An off-centre donor in a parabolic dot and a magnetic field

The confinement has ω_x = 0.5, ω_y = 0.5 and ω_z = 0.5, and B = 1 lies along z. In effective atomic units and without spin, H = ½(p + A)² + 0.125x² + 0.125y² + 0.125(z − 0.5)² − 1/r, with A = (−½y, ½x, 0). Enclose E, the lowest level with L_z = m = −3, in the 3D continuum.

Bounds, including intermediate ones, are rounded outwards (lower ones down, upper ones up). Gaps and percentages come from the printed numbers.

In this sector H = H₀ − 1/r with H₀ = ½p² + 0.25ρ² + 0.125z² − 0.125z − 47/32, where ρ² = x² + y². Its transverse frequency is 0.7071. Its spectrum in the sector starts at E₀ = 4·0.7071 + 0.5·0.5 − 1.5 ≈ 1.578.

Dropping the harmonic terms leaves the Coulomb level n = 4, so E ≥ −1/32 − 1.5. By the diamagnetic inequality, 0.32(p + A)² − 1/r ≥ −0.5/0.64. The rest of H is at least 1.0094, so E ≥ 0.2281. The tangent 0.25ρ² ≥ 2.0539 − 4.21875/ρ² turns |m| = 3 into 0.75 and n into 1.75, so dropping the well in z, E ≥ 0.3906. Giving 0.065p² to the attraction puts its level n = 4 at −0.03125/0.13. Then H₀ − 0.065p² starts at 3.0784·√0.87 − 1.5 ≥ 1.3713. Together, E ≥ 1.1309. From above, the trial function r³ e^(−λr) with nℓ = 4f has ⟨H⟩ = 0.5λ² − 0.25λ − 47/32 + 5.3125/λ², and λ = 1.9 gives E ≤ 1.3329.

To prove E ≥ ε, show that H − ε has no negative eigenvalue. For a share t of the kinetic energy, write H − ε = [t(p² + λ²)/2 − 1/r] + W. The bracket is diagonal in the Sturmians, which are Coulomb functions with the common exponent λ and ⟨1/r⟩ = 1. Its entries are tλn − 1, with n = radial nodes + ℓ + 1, so only the first few are negative. If W ≥ 0, then W ≥ WP(PWP)⁻¹PW for any projector P (Aronszajn), and with P on a few Sturmians that leaves a finite matrix. For one function φ, with w = ⟨s, Wφ⟩ on each Sturmian s, the determinant changes sign, so that one negative eigenvalue is lifted, if ⟨φ, Wφ⟩ + Σw²/(tλn − 1) < 0. Sturmians left out of a table have w = 0.

Take t = 0.1205, λ = 2 and ε = 1.1459. Then H₀ − 0.06025p² starts at 3.07843·√0.8795 − 1.5 ≥ 1.3870. That is at least ε + tλ²/2 = 1.3869, so W ≥ 0. For the single Sturmian φ with nℓ = 4f,
  Wφ = [7.036/r − 4.61465 + 0.25ρ² + 0.125z² − 0.125z]φ.
The table has each operator's element between s and φ at λ = 1. By scaling, w is their sum with the weights −4.61465/2 ≈ −2.30733, 0.25/2³ = 0.03125, 0.125/2³ = 0.015625 and −0.125/2² = −0.03125, plus 7.036 for s = φ.
s (nℓ) | overlap | ρ² | z² | z | w | tλn − 1 | w²/(tλn − 1)
4f | 4 | 80 | 10 | 0 | 0.4629 | −0.036 | −5.952
5f | −√2 | −60√2 | −15√2/2 | 0 | 0.4457 | 0.205 | 0.9690
5g | 0 | 0 | 0 | 5√2 | −0.2210 | 0.205 | 0.2382
6f | 0 | 40 | 5 | 0 | 1.328 | 0.446 | 3.954
6g | 0 | 0 | 0 | −√5 | 0.06988 | 0.446 | 0.01095
6h | 0 | −8√5 | 8√5 | 0 | −0.2795 | 0.446 | 0.1752
7f | 0 | −4√30/3 | −√30/6 | 0 | −0.2425 | 0.687 | 0.08560
7h | 0 | 4√15/3 | −4√15/3 | 0 | 0.08069 | 0.687 | 0.009477
The last column and ⟨φ, Wφ⟩ = 0.4629 add up to −0.047 < 0. That lifts the bracket's only negative entry, so E ≥ 1.1459.

Now P takes all Sturmians with n ≤ N. The upper bound is Rayleigh–Ritz's in the same shells, with its own λ, and both are checked in interval arithmetic.
N | functions | λ | t | lower | upper | gap/binding | seconds, given λ
4 | 1 | 2.1 | 0.114 | 1.145 | 1.34 | 0.46 | 0.02
5 | 3 | 2.6 | 0.0868 | 1.1479 | 1.216 | 0.16 | 0.02
6 | 6 | 2.2 | 0.1071 | 1.1497 | 1.176 | 0.062 | 0.02
8 | 15 | 3 | 0.07042 | 1.15111 | 1.1538 | 0.0063 | 0.03
10 | 28 | 3 | 0.07039 | 1.151317 | 1.15151 | 4.5e-4 | 0.04
13 | 55 | 4 | 0.04469 | 1.151333 | 1.1513562 | 5.4e-5 | 0.05
17 | 105 | 4 | 0.04468 | 1.15135237 | 1.15135255 | 4.2e-7 | 0.09
With E₀ ≈ 1.578427125, the binding energy obeys 0.42707457 ≤ E₀ − E ≤ 0.42707476, and relative gaps use its lower end. The earlier lower bounds fall short of the best upper one by 628% (free atom), 216% (diamagnetic inequality), 178% (tangent), 4.8% (shared kinetic energy) and 1.3% (one-function projection). For a host like CdTe (mass 0.1, permittivity 10) the energy unit is 27.2 meV, so this level lies about 11.6 meV below E₀ at 23.5 T.

Keeping only the lowest angular momenta, at N = 13 and the same λ, with t searched afresh:
max ℓ | its weight in ψ at N = 17 (uncertified) | lower | upper
3 | 0.9418 | 1.100 | 1.188
4 | 0.0411 | 1.1493 | 1.170
5 | 0.0155 | 1.15123 | 1.1539
6 | 0.0013 | 1.151333 | 1.15202
7 | 2.8e-4 | 1.151333 | 1.151444

The best Ritz function's moments (uncertified), with the first trial's in brackets, are ⟨1/r⟩ ≈ 0.437 (0.475), ⟨ρ²⟩ ≈ 5.30 (5.54), ⟨z²⟩ ≈ 1.06 (0.693) and ⟨z⟩ ≈ 0.398 (0).

Varying the offset, which leaves E₀ the same:
offset | binding at least | at most
0.05 | 0.43343 | 0.43344
0.3 | 0.43116 | 0.43117
0.5 | 0.42707 | 0.42708
0.65 | 0.42273 | 0.42274

The sector's lowest level of H + gz is concave in g, and its slope is the mean ⟨z⟩. So the chords between lower bounds at ±g and E ≤ 1.15135255 enclose that mean.
g | lower at g | lower at −g | mean ≥ | ≤
0.04 | 1.16471873 | 1.13281860 | 0.33 | 0.47
0.004 | 1.15292052 | 1.14973255 | 0.391 | 0.405
0.0004 | 1.15151151 | 1.15119271 | 0.3974 | 0.3996